Ground-state conditions that use the Hamiltonian: 4 electrons in 6 orbitals of TiH₃⁺ with its Ti–H2, Ti–H3 and Ti–H4 bonds stretched to 3.20 Å

TiH₃⁺, trigonal planar at the metal, with its Ti–H2, Ti–H3 and Ti–H4 bonds stretched from 1.73 to 3.20 Å. It lies in the xz plane. We keep 4 electrons in 6 localized RHF/def2-SVP orbitals, and freeze the other 20. Filled in the mean field: 1 = σ(Ti–H2), 2 = σ(Ti–H4). Empty: 3 = dxy(Ti), 4 = dyz(Ti), 5 = σ*(Ti–H2), 6 = σ*(Ti–H4).

H = Σ h_pq E_pq + ½ Σ (pq|rs)(E_pq E_rs − δ_qr E_ps), where E_pq = a_p†a_q + b_p†b_q, and a and b annihilate up and down electrons. Our bounds are for this finite model, defined by these rounded integrals, with h_pq = h_qp, (pq|rs) = (qp|rs) = (rs|pq) and all others zero. Repulsion integrals under 5 were replaced by their mean field. All energies are in millihartree.
h11 = −1253, h22 = −1253, h33 = −1442, h44 = −1450, h55 = −1200, h66 = −1200, h12 = 31, h15 = −119, h16 = 33, h25 = 33, h26 = −119, h56 = 56
(11|11) = 355, (11|22) = 201, (11|33) = 316, (11|44) = 326, (11|55) = 357, (11|66) = 213, (22|22) = 355, (22|33) = 324, (22|44) = 319, (22|55) = 213, (22|66) = 357, (33|33) = 635, (33|44) = 587, (33|55) = 334, (33|66) = 341, (44|44) = 635, (44|55) = 344, (44|66) = 336, (55|55) = 382, (55|66) = 223, (66|66) = 382
(12|12) = 8, (13|13) = 7, (14|14) = 10, (15|15) = 164, (16|16) = 9, (23|23) = 10, (24|24) = 8, (25|25) = 9, (26|26) = 164, (34|34) = 24, (35|35) = 9, (36|36) = 11, (45|45) = 12, (46|46) = 9, (56|56) = 8
(11|12) = −14, (11|15) = −31, (11|16) = −7, (11|25) = −23, (11|26) = 78, (11|56) = −16, (22|12) = −14, (22|15) = 78, (22|16) = −23, (22|25) = −7, (22|26) = −31, (22|56) = −16, (33|12) = −44, (33|15) = 157, (33|16) = −40, (33|25) = −39, (33|26) = 160, (33|56) = −41, (44|12) = −43, (44|15) = 161, (44|16) = −37, (44|25) = −38, (44|26) = 158, (44|56) = −39, (55|12) = −15, (55|15) = −40, (55|16) = −13, (55|25) = −24, (55|26) = 82, (55|56) = −18, (66|12) = −15, (66|15) = 82, (66|16) = −24, (66|25) = −13, (66|26) = −40, (66|56) = −18
(12|15) = −21, (12|16) = 7, (12|25) = 7, (12|26) = −21, (12|56) = 7, (13|35) = 8, (14|45) = 11, (15|16) = −18, (15|25) = −9, (15|26) = 50, (15|56) = −15, (16|25) = 6, (16|26) = −9, (16|56) = 8, (23|36) = 10, (24|46) = 8, (25|26) = −18, (25|56) = 8, (26|56) = −15

We want to raise a lower bound on the energy E of the lowest singlet by using that it is an eigenstate, and not just any state. The variational 2-RDM (two-electron reduced density matrix) lower bound, or bootstrap, is a semidefinite program. Its unknowns are the one- and two-body moments (expectation values), and it minimizes ⟨H⟩ under conditions that the true state meets. The moments that it finds, the minimizer, need not be those of any state. They can be taken real, and averaged over spin rotations and the changes of orbitals' signs that leave H unchanged. We start with the sum rules ⟨N⟩ = 4, ⟨E_pq N⟩ = 4⟨E_pq⟩ and ⟨S²⟩ = 0, and with ⟨O†O⟩ ≥ 0 for every O that removes two electrons (the P condition), adds two (Q) or moves one (G). We first tried the removal, attachment and spin-flip conditions below on top of P, Q and G, with thresholds just under the exact ones, and together they closed 17% of the gap. At each step we try further conditions, going on to larger ones, up to a limit, if none gains much. We shortlist them by their results, and from that list keep the cheapest that gains at least half as much as the best.

For orbital 1, say, n1 = E11, m1 = 2 − n1, q1 = n1 − 1, S1 is its spin, and s1 projects on single occupation. A configuration lists the number of electrons in each orbital. The upper bound comes from a trial state, here the lowest singlet eigenvector, at −3770.586. Its main configurations, with their weights rounded down, are 111100 36.7%, 101101 23.9%, 011110 23.6%, 001111 14.8%, 011101 0.36%, 101110 0.35%. Numbers are computed in floating point unless they are called proved. Proved bounds are rounded outwards. Unproved energies and gains can be off by 1 in their last digit, as we round them so that they add up. Working uses the printed numbers, an expectation value given without working uses the unrounded moments, and a 0 may be a small number rounded.

Erdahl's T1 condition is ⟨O†O + OO†⟩ ≥ 0 for any sum O of products of three annihilators. The three-body terms cancel.
If O takes the state into sectors whose energies are all at least E + Δ, then ⟨O†[H, O]⟩ ≥ Δ⟨O†O⟩. With O a combination of single annihilators (removal) or creators (attachment), this is a matrix condition on the two-body moments, as in the extended Koopmans theorem. For spin flips, O is a combination of the a_p†b_q, and we add the same inequality for O†, which cancels the three-body terms.

We need proved thresholds Δ. The trial state proves E ≤ −3770.586, and P, Q, G and all of T1 prove these bounds on the neighbouring sectors, all rounded outwards.
Removing an electron gives a doublet, at least −3245.835. So removal energies are at least −3245.835 − (−3770.586) ≥ 524.
Adding an electron gives a doublet, at least −3978.080. So attachment energies are at least −3978.080 − (−3770.586) ≥ −208.
Flipping a spin gives a triplet, at least −3773.470. So spin-flip energies are at least −3773.470 − (−3770.586) ≥ −3.

Step 1. P, Q and G give −3781.045, which leaves a gap of 10.459. We show a few of the moments, rounded, in units of 10⁻⁴. We mostly pick ones that differ a lot from the trial state's, or that a test below depends on.
moment | meaning | trial state | minimizer
q2 | excess electrons in σ(Ti–H4) | −3922 | −1576
q4 | excess electrons in dyz(Ti) | 0 | −3267
s3 | dxy(Ti) singly occupied | 10000 | 8087
s4 | dyz(Ti) singly occupied | 10000 | 6728
E62 | an electron from σ(Ti–H4) to σ*(Ti–H4) | −4845 | −3707
E51² | a pair from σ(Ti–H2) to σ*(Ti–H2) | 0 | −2000
E62² | a pair from σ(Ti–H4) to σ*(Ti–H4) | 0 | −1879
Against the trial state, the minimizer changes the terms of H that move no electrons by −96.34. Among the others, it saves most on moving a pair from σ(Ti–H2) to σ*(Ti–H2) (−32.80), then a pair from σ(Ti–H4) to σ*(Ti–H4) (−30.82), then an electron from σ(Ti–H2) to σ(Ti–H4) (−16.72).

The largest Δ at which each condition holds in the trial state is 534 for removal, −142 for attachment and −2 for spin flips, and in the minimizer 493, −149 and 1. That leaves out the eigenvectors of the right-hand side's matrix with eigenvalues under 0.0001.

At each step we search separately for broken removal, attachment and spin-flip inequalities, and reserve up to two numbered tests for them in this step, and up to one in each later step, even if other kinds of test promise more. To find the other numbered tests, we scan thousands of simple inequalities at the minimizer, and pick a few that it breaks, favouring short ones with a large estimated gain. For contrast, we sometimes add one that it meets.

(1) This tests the energy of removing an electron from σ(Ti–H4), σ*(Ti–H2) and σ*(Ti–H4), with O = 4 b2 + b5 + 5 b6. We write out the commutator's largest terms, with the moments as plain numbers, and add the others last.
⟨O†[H, O]⟩ = ⟨9147 E62m2 − 7388 E62 − 5254 q2n6 − 1672 − 3765.25 n6 + 2516 s2 − 3984 q4 + …⟩ = 9147(−0.3152) − 7388(−0.3707) − 5254(−0.3796) − 1672 − 3765.25(0.4081) + 2516(0.5651) − 3984(−0.3267) + 1094.12 ≈ 2458.9
⟨O†O⟩ = ⟨8 + 8 q2 + ½ n5 + (25/2) n6 + 4 E52 + 20 E62 + 5 E65⟩ = 4.9183
With Δ = 524, ⟨O†[H, O]⟩ − Δ⟨O†O⟩ = 2458.9 − 524(4.9183) ≈ −118.29, which is impossible. The trial state gives 4.17.

(2) The spin of dyz(Ti) can't pair fully with σ(Ti–H4) and σ*(Ti–H4) at once. They have spin j ≤ 1, and its product with a spin ½ is at least −(j + 1)/2. So S4·(S2 + S6) ≥ −s4.
⟨s4 + S2·S4 + S4·S6⟩ = 6728 + (−2550) + (−1398) = 2780, so it holds. The trial state gives 4985.

T2 is like T1, but for products of a creator followed by two annihilators. T2′ extends T2 by letting each of its two squares add its own single annihilators, on any of the same orbitals, to O. Braces limit O to some orbitals.
A condition's cost is its number of Lagrange multipliers: one for an equation or inequality, and r(r + 1)/2 for each spin block with r rows, which makes 2034 for P, Q and G. Its least eigenvalue is that of its matrix at the current minimizer, in the moments' units, with a row for each distinct product of operators. Its gain is the rise in the bound when we add it and solve again.
To search for good orbitals for a type of condition, we estimate the gains of many choices, solve with up to three of the most promising, and list the best. Other candidates may just take the orbitals of a numbered test. In all we solve with 8 conditions, and list 6.
condition | cost | least eigenvalue | gain
(1) alone | 1 | – | 0.560
attachment energies ≥ −208 | 21 | – | 0.000
removal energies ≥ 524 | 21 | – | 2.547
T2′ on {1,5} | 81 | −3.9 | 0.005
T1 on {1,2,5,6} | 220 | −356 | 10.386
spin-flip energies ≥ −3 | 666 | – | 0.000
We keep T1 on {1,2,5,6}, and the gap falls to 0.073.

Step 2. The unit is now 10⁻⁵.
moment | meaning | trial state | minimizer
q3 | excess electrons in dxy(Ti) | 0 | −1058
q4 | excess electrons in dyz(Ti) | 0 | −1446
S1·S4 | spin correlation of σ(Ti–H2) and dyz(Ti) | −30390 | −17493
S2·S3 | spin correlation of σ(Ti–H4) and dxy(Ti) | −30272 | −18359
E51² | a pair from σ(Ti–H2) to σ*(Ti–H2) | 0 | −882

(3) X = −q3 − q4, or 2 less the electrons in dxy(Ti) and dyz(Ti), takes integer values, so X² ≥ X.
⟨X⟩ = ⟨−q3 − q4⟩ = −(−1058) − (−1446) = 2504
⟨X²⟩ = ⟨2 − s3 − s4 + 2 q3q4⟩ = 200000 − 98936 − 98517 + 2(−131) = 2285
⟨½X(X − 1)⟩ = ½(2285) − ½(2504) = −109.5, which is impossible. The trial state gives 0.

Three sets in braces give the orbitals for each of O's three factors. We can ask that a few orbitals have a positive reduced density matrix, with only the electron numbers and spins that the other orbitals can complete. Its higher moments are new unknowns, shared with any other condition on those orbitals. The stability condition is ⟨[O†, [H, O]]⟩ ≥ 0 for every combination O of the E_pq, which keeps N and S and so can't lower the energy. A density matrix has a row for each allowed state. Higher moments are chosen to make the least eigenvalue as large as possible, even where kept conditions share them.
We solve with 11 conditions, and list 8.
condition | cost | least eigenvalue | gain
(3) alone | 1 | – | 0.007
density matrix of {3,4} | 15 | −14 | 0.007
removal energies ≥ 524 | 21 | – | 0.000
attachment energies ≥ −208 | 21 | – | 0.000
T2′ on {1,2} | 81 | 7330 | 0.000
T1 on {3}{1,2,6}{2,5,6} | 126 | −4767 | 0.021
stability condition | 666 | – | 0.000
spin-flip energies ≥ −3 | 666 | – | 0.000
The last addition has cut the gain of removal energies ≥ 524 from 2.547 to 0.000. We keep T1 on {3}{1,2,6}{2,5,6}, and the gap falls to 0.052.

Step 3.
moment | meaning | trial state | minimizer
q4 | excess electrons in dyz(Ti) | 0 | −1783
s4 | dyz(Ti) singly occupied | 100000 | 98190
q1q3 | excess electrons in σ(Ti–H2) times excess electrons in dxy(Ti) | 0 | 759
E51² | a pair from σ(Ti–H2) to σ*(Ti–H2) | 0 | −966
E51q3 | an electron from σ(Ti–H2) to σ*(Ti–H2), times excess electrons in dxy(Ti) | 0 | 326

(4) This tests the amplitude for moving an electron from σ(Ti–H2) to σ*(Ti–H2) with the T2 operators u = E13a3, v = E53a3 and w = E23a3, writing (u,v) for ⟨u†v + vu†⟩.
(u,u) = ⟨½ − ½ s3 − ½ q1q3⟩ = 50000 − ½(99047) − ½(759) = 97
(v,v) = ⟨½ + ½ q3 − ½ s3 − ½ q3n5⟩ = 50000 + ½(−947) − ½(99047) − ½(−679) = 342.5
(w,w) = ⟨½ − ½ s3 − ½ q2q3⟩ = 50000 − ½(99047) − ½(−525) = 739
(u,v) = ⟨−½ E51q3⟩ = −½(326) = −163
(u,w) = ⟨−½ E21q3⟩ = −½(−330) = 165
(v,w) = ⟨−½ E52q3⟩ = −½(−262) = 131
For O = 3u + 2v − w, (O,O) = 9(97) + 4(342.5) + 739 + 12(−163) − 6(165) − 4(131) = −488, which is impossible. The trial state gives 0.

We solve with 10 conditions, and list 8.
condition | cost | least eigenvalue | gain
(4) alone | 1 | – | 0.002
(4) with any coefficients | 6 | −40 | 0.002
density matrix of {3,4} | 15 | −17 | 0.012
attachment energies ≥ −208 | 21 | – | 0.000
removal energies ≥ 524 | 21 | – | 0.000
T1 on {4}{1,5,6}{1,5,6} | 51 | −76 | 0.006
T2′ on {1,2} | 81 | 7372 | 0.000
spin-flip energies ≥ −3 | 666 | – | 0.000
The last addition has raised the gain of the density matrix of {3,4} from 0.007 to 0.012. We keep the density matrix of {3,4}, and the gap falls to 0.040.

Step 4.
moment | meaning | trial state | minimizer
q4 | excess electrons in dyz(Ti) | 0 | −953
s4 | dyz(Ti) singly occupied | 100000 | 99032
S1·S4 | spin correlation of σ(Ti–H2) and dyz(Ti) | −30390 | −27806
E51² | a pair from σ(Ti–H2) to σ*(Ti–H2) | 0 | −516
E51E62 | electrons from σ(Ti–H2) to σ*(Ti–H2) and from σ(Ti–H4) to σ*(Ti–H4) | 23381 | 22072
Against the trial state, the minimizer changes the terms of H that move no electrons by −2.720. Among the others, it saves most on moving two electrons from σ(Ti–H2) and σ(Ti–H4) to σ*(Ti–H2) and σ*(Ti–H4) (−1.195), then a pair from σ(Ti–H2) to σ*(Ti–H2) (−0.846), then a pair from σ(Ti–H4) to σ*(Ti–H4) (−0.822).

We solve with 32 conditions, and list 12. From a long list like this one we also drop some at random, but never the best of all.
condition | cost | least eigenvalue | gain
attachment energies ≥ −208 | 21 | – | 0.000
removal energies ≥ 524 | 21 | – | 0.000
T1 on {4}{1,5,6}{1,5,6} | 51 | −45 | 0.004
T2′ on {1,2} | 81 | 7124 | 0.000
T1 on {4}{1,5,6}{1,2,5,6} | 141 | −70 | 0.006
T1 on {1,4,5,6} | 220 | −45 | 0.004
T2′ on {1,5,6} | 606 | −9.9 | 0.002
spin-flip energies ≥ −3 | 666 | – | 0.000
T1 on {1,2,4,5,6} | 875 | −71 | 0.007
density matrices of {1,2,4,5} and {1,2,5,6} | 1014 | −5.5 | 0.038
all of T1 | 2695 | −72 | 0.008
T2′ on {1,2,5,6} | 2928 | −32 | 0.025
We keep the density matrices of {1,2,4,5} and {1,2,5,6}, and the gap falls to 0.002.

How much does the threshold matter? The least removal energy, from the sectors' lowest eigenvalues, is 525.0. We impose the removal condition with several thresholds, valid or not.
Δ | bound at the start | with our other additions
424 | −3781.045 | −3770.588
524 | −3778.498 | −3770.588
539 | −3775.229 | −3770.482
554 | −3772.466 | −3768.990
634 | over 100 above the trial state | over 100 above the trial state
From Δ = 539 on, a result lies above the trial state's −3770.586. So a threshold that is only guessed can give a false bound.

Our four additions cost 1375. Leaving out each addition in turn would lose 0.000, 0.001, 0.000 and 0.038. So T1 on {1,2,5,6}, for one, could now be dropped. For comparison, P, Q and G leave 10.459 alone, or 6.334 with all of T2′.

For the conditions that we kept, the Lagrange multipliers write H as a constant plus terms with nonnegative expectation values (a sum-of-squares certificate, too long to print). Rounding them and the trial state, checking in exact arithmetic and rounding the result outwards proves −3770.590 ≤ E ≤ −3770.586.
Evaluating the certificate in the trial state shows where the remaining gap is, rounded so as to add up: 0.001 in G and 0.001 in the density matrices of {1,2,4,5} and {1,2,5,6}. The other conditions have under 0.001 each.